Rydberg blockade on an 18-site patch of the maple-leaf lattice, at detuning Δ = 2

18 atoms sit on a triangular grid of spacing 1 (dots are empty):
 .   .   1   .   .   .
   .   2   3   4   .
 5   6   7   8   9   .
  10  11   .  12  13
 .   .   .  14  15  16
   .  17  18   .   .
A radius of 1.3 blockades 31 pairs. No such pair may be doubly excited. In units of half the Rabi frequency, H = −Σ σˣᵢ − Δk on the allowed configurations, where k counts excited atoms and Δ = 2. Bound the lowest energy E₀.

Bounds, including those on Hψ/ψ, ⟨k⟩ and the cliques' levels, are rounded outwards (lower ones down, upper ones up). Widths come from the printed bounds.

Keeping the blockade only inside the cliques {1,2,3}, {4,8,9}, {5,6,10}, {7,11}, {12,14,15}, {13,16}, {17,18} enlarges the space, which can only lower the energy. Each clique is then a superatom whose drive grows as √size, with lowest level −(2 + √(4 + 4×3))/2 = −3 and −(2 + √(4 + 4×2))/2 > −2.733, so E₀ ≥ −4×3 − 3×2.733 = −20.199.

Off-diagonal elements are ≤ 0, so E₀ ≥ min Hψ/ψ for any ψ > 0 (Barta). The N(k) configurations with k excitations leave at most F(k) atoms free to be excited. Take ψ = 1ᵏ. Then Hψ/ψ (last column) is lowest for an excited set that leaves the most free:
k | N | such a set | its free atoms | F | −k − 2k − F ≥
0 | 1 | {} | {1…18} | 18 | −18
1 | 18 | {17} | {1…16} | 16 | −19
2 | 122 | {1,17} | {4…16} | 13 | −19
3 | 396 | {5,11,17} | {1,2,3,4,8,9,12…16} | 11 | −20
4 | 651 | {1,5,11,17} | {4,8,9,12…16} | 8 | −20
5 | 527 | {5,11,14,16,17} | {1,2,3,4,8,9} | 6 | −21
6 | 191 | {1,5,11,14,16,17} | {4,8,9} | 3 | −21
7 | 25 | {1,4,5,7,12,16,17} | {} | 0 | −21
So this ψ gives E₀ ≥ −21.00. From above, ψ = 1.8ᵏ weights the rows by N×3.24ᵏ ≈ 1, 58.3, 1281, 13,469, 71,740, 188,164, 220,955, 93,703. The unrounded weights give ⟨k⟩ ≥ 5.518, so E₀ ≤ −(2 + 2/1.8)⟨k⟩ ≤ −17.16.

Now let ψ be any function of k. Barta gives E₀ ≥ −20.76 if every ratio r(k) = ψ(k+1)/ψ(k) has F(k)r(k) ≤ 20.76 − 2k − k/r(k−1). Rounding each down:
  r(0) = 20.76/18 → 1.153
  r(1) = (20.76 − 2 − 1/1.153)/16 → 1.118
  r(2) = (20.76 − 4 − 2/1.118)/13 → 1.151
  r(3) = (20.76 − 6 − 3/1.151)/11 → 1.104
  r(4) = (20.76 − 8 − 4/1.104)/8 → 1.142
  r(5) = (20.76 − 10 − 5/1.142)/6 → 1.063
  r(6) = (20.76 − 12 − 6/1.063)/3 → 1.038
and finally 20.76 − 14 − 7/1.038 ≈ 0.016 ≥ 0. This is a tridiagonal eigenproblem with squared off-diagonals (k+1)F(k) = 18, 32, 39, 44, 40, 36, 21. Rayleigh's upper bound replaces F(k) by its mean (k+1)N(k+1)/N(k), giving 18, 2²×122/18 ≈ 27.1, 3²×396/122 ≈ 29.2, 4²×651/396 ≈ 26.3, 5²×527/651 ≈ 20.2, 6²×191/527 ≈ 13.0, 7²×25/191 ≈ 6.41.

Barta's and Rayleigh's bounds, each optimized separately, with parameters counted after symmetry and widths relative to the 4.2741 that driving provably gains below −14:
  ψ(k), from the two tridiagonal eigenvalues (7 parameters): [−20.7552, −17.2464], 82%
  a factor per excited atom (18 parameters, 0.1 s): [−19.7365, −18.1820], 36%
  × a function of k (24 parameters, 0.1 s): [−19.5214, −18.1848], 31%
  × a factor per free atom (38 parameters, 0.8 s): [−18.6100, −18.2604], 8.2%
  × pair factors at distance 2 in the blockade graph (64 parameters, 1 s): [−18.5200, −18.2648], 6.0%
  eigenvector (all 1931 configurations): [−18.2742, −18.2741]

Elsewhere ψ(k) gives [−4.01, −3.68] at Δ = −4, [−11.54, −9.24] at Δ = 0 and [−141.05, −140.32] at Δ = 20. For large Δ the ends approach −7Δ − 21/Δ and −7Δ − 6.41/Δ.